The order of the levels of the Buckingham polarization potential

In the continuum in three dimensions, H = −∇² + V(r) (ħ = 1, mass ½), with V(r) = −300/(1 + r²)². A level's label starts with its number of radial nodes plus one. In what order do the lowest levels come, and how short a proof does each step have?

Bounds are rounded outwards (lower ones down, upper ones up), and each staircase's heights away from the curve that it bounds, sometimes with an extra margin. Gaps between levels come from the printed numbers.

At a fixed energy ε, the reduced radial function obeys w″ = Qw, with Q = ℓ(ℓ + 1)/r² + (V − ε). By Sturm's theorem its zeros count the sector's levels below ε, and raising Q can only remove zeros. So a staircase above Q can prove that one level is below ε, and a staircase below Q that the next is above. The table lists consecutive levels from a validated integration, with the running number of states, not counting spin. It then gives the gap to the next level, between the middles of their intervals and relative to the lower one's binding energy, a separating ε, and the fewest steps found for the two staircases, with at most 60 each and round radii.

level | E between | states | gap | ε | steps
1s | −232.1 and −232.0 | 1 | 18% | −211 | 4 + 2
1p | −190.5 and −190.4 | 4 | 18% | −173 | 8 + 5
2s | −156.01 and −156.00 | 5 | 2.6% | – | none found
1d | −151.99 and −151.98 | 10 | 19% | −138 | 9 + 8
2p | −123.13 and −123.12 | 13 | 5.2% | −119 | 44 + 30
1f | −116.72 and −116.71 | 20 | 17% | −107 | 10 + 11
3s | −96.94 and −96.93 | 21 | 3.7% | – | none found
2d | −93.31 and −93.30 | 26 | 9.2% | −89 | 36 + 12
1g | −84.77 and −84.76 | 35 | – | – | –

Three of these pairs of staircases are written out below. On a step of height ±k², let a be k times its length. Then y = w′/w becomes k(y + k tanh a)/(k + y tanh a) for +k², and k(y − k tan a)/(k + y tan a) for −k². w starts at zero, and the last step adds a zero if it's entered with y < −k. A wall is an infinitely high step, which starts w at zero or ends the count. Each row gives the radius where a step ends, its height (proved in interval arithmetic), a, the new y and the zeros so far. The proof itself uses unrounded a and y.

For 1p < −173, Q = 2/r² + 173 − 300/(1 + r²)², and a staircase above Q must give at least one zero:
r | height | a | y | zeros
0.071 | wall | – | ∞ | 0
0.13 | 272.8 | 0.9745 | 22.00 | 0
0.185 | 1.3 | 0.06271 | 9.995 | 0
0.35 | −48.7 | 1.151 | −1.344 | 0
0.43 | −29.8 | 0.4367 | −4.397 | 0
0.53 | −2.7 | 0.1643 | −8.393 | 0
0.77 | 58.2 | 1.831 | 25.45 | 1
∞ | 173.1 | – | k ≈ 13.16 | 1

For 2s > −173, Q = 173 − 300/(1 + r²)², and a staircase below Q must give at most one zero:
r | height | a | y | zeros
0.33 | −128 | 3.734 | 16.83 | 1
0.43 | −71 | 0.8426 | 2.277 | 1
0.51 | −41 | 0.5122 | −1.103 | 1
0.62 | −16 | 0.4400 | −3.432 | 1
∞ | 16 | – | k ≈ 4.000 | 1

For 1d < −138, Q = 6/r² + 138 − 300/(1 + r²)², and a staircase above Q must give at least one zero:
r | height | a | y | zeros
0.13 | wall | – | ∞ | 0
0.21 | 203 | 1.140 | 17.50 | 0
0.28 | −1.1 | 0.07342 | 7.822 | 0
0.43 | −43.2 | 0.9859 | −0.7521 | 0
0.5 | −29.9 | 0.3828 | −3.127 | 0
0.58 | −12.1 | 0.2783 | −5.545 | 0
0.69 | 13 | 0.3966 | −9.960 | 0
1.05 | 75.6 | 3.130 | 9.199 | 1
∞ | 138.1 | – | k ≈ 11.75 | 1

For 2p > −138, Q = 2/r² + 138 − 300/(1 + r²)², and a staircase below Q must give at most one zero:
r | height | a | y | zeros
0.086 | 112.8 | 0.9134 | 14.69 | 0
0.14 | −48.6 | 0.3765 | 6.512 | 0
0.44 | −95.8 | 2.936 | 9.925 | 1
0.52 | −62.3 | 0.6314 | 2.163 | 1
0.59 | −40.5 | 0.4455 | −0.7531 | 1
0.66 | −21.4 | 0.3238 | −2.439 | 1
0.76 | −3 | 0.1732 | −3.639 | 1
∞ | 20.9 | – | k ≈ 4.572 | 1

For 1f < −107, Q = 12/r² + 107 − 300/(1 + r²)², and a staircase above Q must give at least one zero:
r | height | a | y | zeros
0.165 | wall | – | ∞ | 0
0.24 | 263.5 | 1.217 | 19.35 | 0
0.3 | 47.2 | 0.4122 | 10.49 | 0
0.36 | −12.1 | 0.2087 | 5.953 | 0
0.51 | −35.5 | 0.8937 | −0.6504 | 0
0.58 | −25.3 | 0.3521 | −2.623 | 0
0.65 | −12.8 | 0.2504 | −4.355 | 0
0.74 | 3.7 | 0.1731 | −6.578 | 0
0.92 | 33.2 | 1.037 | −18.57 | 0
∞ | 107.2 | – | k ≈ 10.35 | 1

For 3s > −107, Q = 107 − 300/(1 + r²)², and a staircase below Q must give at most two zeros:
r | height | a | y | zeros
0.28 | −194 | 3.900 | 14.70 | 1
0.35 | −151 | 0.8602 | 0.1775 | 1
0.53 | −132 | 2.068 | 21.97 | 2
0.58 | −76 | 0.4359 | 8.239 | 2
0.63 | −61 | 0.3905 | 3.503 | 2
0.68 | −47 | 0.3428 | 0.8935 | 2
0.73 | −34 | 0.2915 | −0.8187 | 2
0.79 | −21 | 0.2750 | −2.224 | 2
0.88 | −7 | 0.2381 | −3.600 | 2
1.05 | 11 | 0.5638 | −4.278 | 2
∞ | 39 | – | k ≈ 6.245 | 2